Weighted clusters for the spin-1 Heisenberg model on a bond-depleted checkerboard lattice, J = (1, 0.8, 1)

Spins 1 sit on an infinite checkerboard lattice with 1/3 of its bonds removed. Its 2D cell has four sites (A, B1, B2, C), and B1(0,−1) is B1 shifted by (0,−1) cells. Each cell's eight bonds form three symmetry classes:
class 1, J₁ = 1: A–B1, A–B1(0,−1), A–B2, A–B2(−1,0) (making a connected net)
class 2, J₂ = 0.8: A–C, A–C(−1,−1) (making chains)
class 3, J₃ = 1: B1–B2, B1–B2(−1,1) (making chains)
H = Σ J Sᵢ·Sⱼ counts each bond once, with ħ = 1. Bound the ground-state energy per site, e.

Bounds are rounded outwards (lower ones down, upper ones up), and a tiny safety margin can shift even round values. Gaps and percentages come from the printed numbers.

Let c₁, c₂, c₃ be the means of ⟨S·S⟩ over each class. Then e = c₁ + 0.4 c₂ + 0.5 c₃. Adding angular momenta shows 2c₂ ≥ −3 on a two-arm star (A, C, C(−1,−1)) and 2c₁ + c₃ ≥ −3 on a triangle (A, B1, B2). Multiplying by 0.2 and 0.5 and summing gives e ≥ −2.1000.

Any state bounds e from above. These repeat a unit along the given cell vectors, perhaps with commuting or disjoint gates on top, so that interval arithmetic can evaluate them on the infinite lattice.
optimized unit | repeated by | e ≤
four unentangled spins | (1,0) (0,1) | −1.15 + 10⁻⁶
four spins with 8 commuting gates exp(−iθSᶻSᶻ), one a bond, in local axes | (1,0) (0,1) | −1.3769
two 10-site clusters | (2,−1) (1,2) | −1.3227
two 10-site clusters joined by five 3-site and one 2-site gate | (2,3) (1,−1) | −1.4059

For Anderson's cluster bound, spread one cell's total couplings, 4 for c₁, 1.6 for c₂ and 2 for c₃, over the matching terms in a cluster, to make an operator W. Averaged over its symmetry copies, ⟨W⟩ = 4e in the ground state, so e ≥ λ/4 for its lowest eigenvalue λ. The weights can be tuned, and other terms added with weights that cancel over equivalent places, since neither changes that average. These are five of 35 clusters tried with tuned weights, each the best trade-off of bound and simplicity in its size range, except IV, picked as a weaker contrast:
I, a triangle with two of its eight neighbours: A, B1, B2, C, C(−1,−1)
II, C with its two neighbours and three further sites: C, A, A(1,1), B1, B2, C(−1,−1)
III, A with its six neighbours: A, C, C(−1,−1), B1, B2, B1(0,−1), B2(−1,0)
IV, a class-3 bond with four of its five neighbours and two further sites: B1, B2, A(1,0), A(0,1), B1(1,−1), B2(−1,1), C(−1,0), C(0,−1)
V, a class-2 bond with its six neighbours and two further sites: A, C, A(1,1), C(−1,−1), B1, B2, B1(0,−1), B2(−1,0), B1(1,1), B2(1,1)

The table has certified lower bounds on e, with the number of free weights in brackets. The gap is from a row's best bound to the best trial state's energy, relative to that energy's magnitude, 1.4059.
cluster | sites | bonds by class | equal weights | tuned weights | added pair terms | added four-site terms | gap | seconds
I | 5 | 2+2+1 | −1.7610 | −1.7610 (1) | −1.7610 (2) | none free | 25% | 0.1
II | 6 | 2+3+1 | −1.8631 | −1.7610 (2) | −1.7610 (4) | none free | 25% | 0.1
III | 7 | 4+2+2 | −1.6277 | none free | none free | none free | 16% | <0.1
IV | 8 | 4+2+3 | −1.8591 | −1.8197 (2) | −1.7711 (6) | −1.7708 (7) | 26% | 0.6
V | 10 | 6+3+3 | −1.6866 | −1.6277 (6) | −1.6203 (20) | not run | 15% | 23
On V, tuned weights close 21% of the gap from −1.6866 and added pair terms 2.6%. The 7 sites of III beat the 8 of IV by 0.1431.

Number the sites of III from 1 to 7. Equal weights put 1 for c₁ on 1–4, 1–5, 1–6, 1–7; 0.8 for c₂ on 1–2, 1–3; 1 for c₃ on 4–5, 6–7. For total Sᶻ = 1, 2, 3, 4, 5, W's lowest levels are −6.5107, −6.5107, −6.5107, −5.5302, −4.5427, and no other sector goes below the least of them. Interval Cholesky factorization proves W ≥ −6.5108, so e ≥ −1.6277.

The best lower bound is the table's entry for V with added pair terms, whose certificate isn't printed. So −1.6203 ≤ e ≤ −1.4059, which is 0.2559 to 0.4703 below the unentangled state's −1.15.
uncertified mean | optimum of cluster V | best trial state | difference × coefficient in e
c₁ | −0.6573 | −0.5443 | 0.1130
c₂ | −1.1569 | −1.1421 | 0.0059
c₃ | −1.0004 | −0.8096 | 0.0954
The last column adds up to 0.2143, which differs from cluster V's gap of 0.2144 owing to rounding.

Reusing cluster III, without added terms, at other values of J₂ gives these bounds, beside its uncertified means:
J₂ | e ≥ | c₁ | c₂ | c₃
0.2 | −1.3161 | −0.74 | −0.80 | −1.00
0.4 | −1.4065 | −0.71 | −0.99 | −1.00
0.6 | −1.5122 | −0.68 | −1.11 | −1.00
1 | −1.7501 | −0.32 | −1.35 | −1.50
1.2 | −1.9001 | 0.00 | −1.50 | −2.00
1.6 | −2.2001 | 0.00 | −1.50 | −2.00
Used as a trial state at another J₂, the original ground state has energy e + (0.5 c₂)(J₂ − 0.8), which can't be below that row's bound. Since e ≤ −1.4059, J₂ = 1.6 gives c₂ ≥ (−2.2001 + 1.4059)/0.4 ≥ −1.986 and J₂ = 0.2 gives c₂ ≤ (−1.3161 + 1.4059)/(−0.3) ≤ −0.299.